Six quantum particles joined as a network of 8 bonds: bounds from springs

Six distinguishable particles of mass 1 move in the one-dimensional continuum at zero total momentum. They are bonded along 12, 13, 16, 23, 24, 25, 45, 56, and H = Σpᵢ²/2mᵢ + Σ_bonds v(r), with ħ = 1. Bound the ground-state energy E for v = ln r and v = r.

Bounds are rounded outwards (lower ones down, upper ones up), and the constants in their formulas in the safe direction. Percentages come from the printed numbers.

If the kinetic energy is at least Σap², with each p conjugate to its bond, then E is at least the sum of the lowest levels e(a) of ap² + v. The naive split divides each particle's 1/2m equally among its bonds. Any springs kr²/2 on the bonds give a split that wastes nothing: if their ground state has ⟨r²⟩ = (1/2)D on a bond, then a = kD²/2 and p = Σₗ⟨rₗ·r⟩pₗ/⟨r²⟩ (optimized Hall–Post). In the tables D, a and e are rounded down in turn, and sums count each bond of a row. For k = 1 the normal modes' z = ω² solve (z − 4)(z² − 5z + 5)(z² − 7z + 9) = 0, and are 1.38, 1.70, 3.62, 4, 5.30, so Σω = ΣD ≈ 8.683.
bonds | naive a | D | a
12, 25 | 1/6 + 1/8 = 7/24 | 1.001143 | 0.501143
13, 45 | 1/6 + 1/4 = 5/12 | 1.107340 | 0.613100
16, 56 | 1/6 + 1/4 = 5/12 | 1.149576 | 0.660762
23, 24 | 1/8 + 1/4 = 3/8 | 1.083556 | 0.587046

For v = ln r, scaling gives e(a) ≥ −0.529838 + (ln a)/2. The best springs obey k ∝ 1/D, solved by iteration (0.05 s) and rounded.
bond | naive e | e at k = 1 | tuned k | D | a | e
12 (×2) | −1.1460 | −0.87527 | 1 | 1.02999 | 0.53043 | −0.84688
13 (×2) | −0.9676 | −0.77446 | 0.88 | 1.16909 | 0.60137 | −0.78412
16 (×2) | −0.9676 | −0.73702 | 0.82 | 1.25140 | 0.64206 | −0.75138
23 (×2) | −1.0203 | −0.79617 | 0.91 | 1.13269 | 0.58375 | −0.79898
Summing over bonds gives E ≥ −8.2030 (naive), −6.36584 (k = 1) and −6.36272 (tuned k). Parabolas α + 3.78 kr²/2 that touch v lie above it, so envelope theory gives Σα + (1/2)Σω ≤ −8.8983 + 4.1158 × √3.78, and E ≤ −0.8962. A Gaussian with variances sD has ⟨H⟩ ≤ 1.0290/s + 4 ln s − 4.5468, so E ≤ −5.9776 at s = 0.257. Write it as exp(−ρ²/4s). Any function of this hyperradius ρ sees at most −0.82320∇² + 8 ln ρ − 10.132 in 5 dimensions, the operator that reproduces those terms, so E ≤ −6.0988. A sum of 50 Gaussians reaches −6.2215 (12 s).
Thus −6.36272 ≤ E ≤ −6.2215. Relative to ⟨T⟩ = 4, the three splits fall short by 50%, 3.6% and 3.5%, and the envelope misses by 133%. Tuning the springs closes 2% of the gap left at k = 1.

For v = r, scaling gives e(a) ≥ 1.01879 a^(1/3). The best springs obey k ∝ 1/√D, solved by iteration (0.06 s) and rounded.
bond | naive e | e at k = 1 | tuned k | D | a | e
12 (×2) | 0.6756 | 0.80922 | 1 | 1.013328 | 0.513416 | 0.81578
13 (×2) | 0.7609 | 0.86548 | 0.95 | 1.132273 | 0.608970 | 0.86354
16 (×2) | 0.7609 | 0.88735 | 0.92 | 1.191337 | 0.652870 | 0.88381
23 (×2) | 0.7346 | 0.85305 | 0.96 | 1.104094 | 0.585131 | 0.85212
Summing over bonds gives E ≥ 5.8640 (naive), 6.83020 (k = 1) and 6.83050 (tuned k). Parabolas α + 1.57 kr²/2 that touch v lie above it, so envelope theory gives Σα + (1/2)Σω ≤ 2.6633 + 4.2450 × √1.57, and E ≤ 7.9823. A Gaussian with variances sD has ⟨H⟩ ≤ 1.0613/s + 6.7230 √s, so E ≤ 6.8669 at s = 0.464. Functions of its hyperradius see at most −0.84904∇² + 3.1598 ρ in 5 dimensions, so E ≤ 6.8536. A sum of 50 Gaussians reaches 6.8432 (13 s).
Thus 6.83050 ≤ E ≤ 6.8432. Relative to the best upper bound, the three splits fall short by 14%, 0.19% and 0.19%, and the envelope misses by 17%. Tuning the springs closes 2% of the gap left at k = 1.